8 repelling beads joined by 10 springs

Classical beads a to h move in a plane. Each of the springs ab, bc, bf, cd, cf, cg, de, ef, fg, gh has the energy r²/2, and each of the 28 pairs of beads adds 1/r, r being their distance. Springs can cross. Enclose the lowest energy E₀.

Bounds are rounded outwards (lower ones down, upper ones up), the best c down, and energies in other dimensions up. Unless stated otherwise, gaps come from the printed bounds, and shares of the gap are rounded so that they add up.

For any w > 0, 1/r ≥ m(w) − wr²/2 with m = (3/2)w^(1/3), and equality at w = 1/r³. Giving each pair a weight w leaves Σ m(w) plus a quadratic form in the positions, with the matrix Ω = L − L(w), where L is the springs' graph Laplacian and L(w) that of the weights. So Ω ⪰ 0 proves E₀ ≥ Σ m(w).

Equal weights. The degrees are 1, 3, 4, 2, 2, 4, 3, 1, and det(λ − L) = λ(λ − 2)(λ² − 4λ + 2)(λ² − 6λ + 4)(λ² − 8λ + 14). Its lowest nonzero root, 0.5858, must cover the eigenvalue 8w of L(w), so w = 0.07322 (rounded down) and E₀ ≥ 17.57.

Paths. There are 10, 11, 6, 1 pairs at graph distances D = 1, 2, 3, 4. Try w = c/D³. By Cauchy–Schwarz a pair's r² is at most D times the sum of r² along a shortest path, so it loads each spring there by c/D², shared equally among such paths. The loads, divided by c, are
cd ef: 1 + 3/4 + 2/9 = 1.9722
ab gh: 1 + 2/4 + 3/9 + 1/16 = 1.8958
bc bf cg fg: 1 + (5/2)/4 + 2/9 + (1/2)/16 = 1.8785
cf de: 1 + 1/4 = 1.25
Loads up to 1 keep Ω ⪰ 0, so c ≈ 0.5070. The unrounded c gives m ≈ 1.1961, 0.5981, 0.3987, 0.2990 and E₀ ≥ 21.23. Testing Ω directly allows c = 0.5696, for 22.07.

Free weights. E is convex in the Gram matrix of the beads, so its minimum in 7 dimensions is easy to find, and its unrounded distances give the best w, here rounded down.
pairs | D | r | w | m | r in 2D
ab gh | 1 | 1.257 | 0.503 | 1.1929 | 1.26
bc bf cg fg | 1 | 1.276 | 0.48 | 1.1745 | 1.01–1.59
cd ef | 1 | 1.325 | 0.429 | 1.1313 | 1.33
cf | 1 | 0.948 | 1.17 | 1.5806 | 0.81
de | 1 | 1.110 | 0.731 | 1.3512 | 1.07
ac af ch fh | 2 | 2.487 | 0.0649 | 0.6028 | 2.23–2.85
bd be dg eg | 2 | 2.254 | 0.0873 | 0.6654 | 2.22–2.63
bg | 2 | 2.029 | 0.119 | 0.7378 | 1.86
ce df | 2 | 1.676 | 0.212 | 0.8944 | 1.62
ad ae dh eh | 3 | 3.367 | 0.0262 | 0.4455 | 3.27–3.85
ag bh | 3 | 3.176 | 0.0312 | 0.4722 | 2.96
ah | 4 | 4.191 | 0.0135 | 0.3572 | 3.86
Ω has the diagonal 0.27, 1.212, 1.099, 0.401, 0.401, 1.099, 1.212, 0.27, and exact elimination finds only the positive pivots 0.270, 0.298, 0.545, 0.05, 0.007, 0.03, 0.007. So E₀ ≥ 22.96. Weights of 14 digits (<0.01 s) give 22.97, and with the best of 150 descents in 2D,
22.97 ≤ E₀ ≤ 23.40.

Relative to the upper bound, the gap is 25% with equal weights, 9.3% with paths, 5.7% with the best c and 1.8% with free weights. The relaxed optimum spans 3 dimensions (numerically), with Σx² = 10.8, 7.24, 1.07 along its principal axes. The trial has Σx² = 10.1, 9.64. Of the gap, from unrounded values, 8.9% is the quadratic form Ω, and the tangents lose 91.1%, led by the rows of bc (57.2%), cf (9.1%) and ac (8.7%). The best energies found in 1D (28.52) and in 3D (22.98) obey the same bound.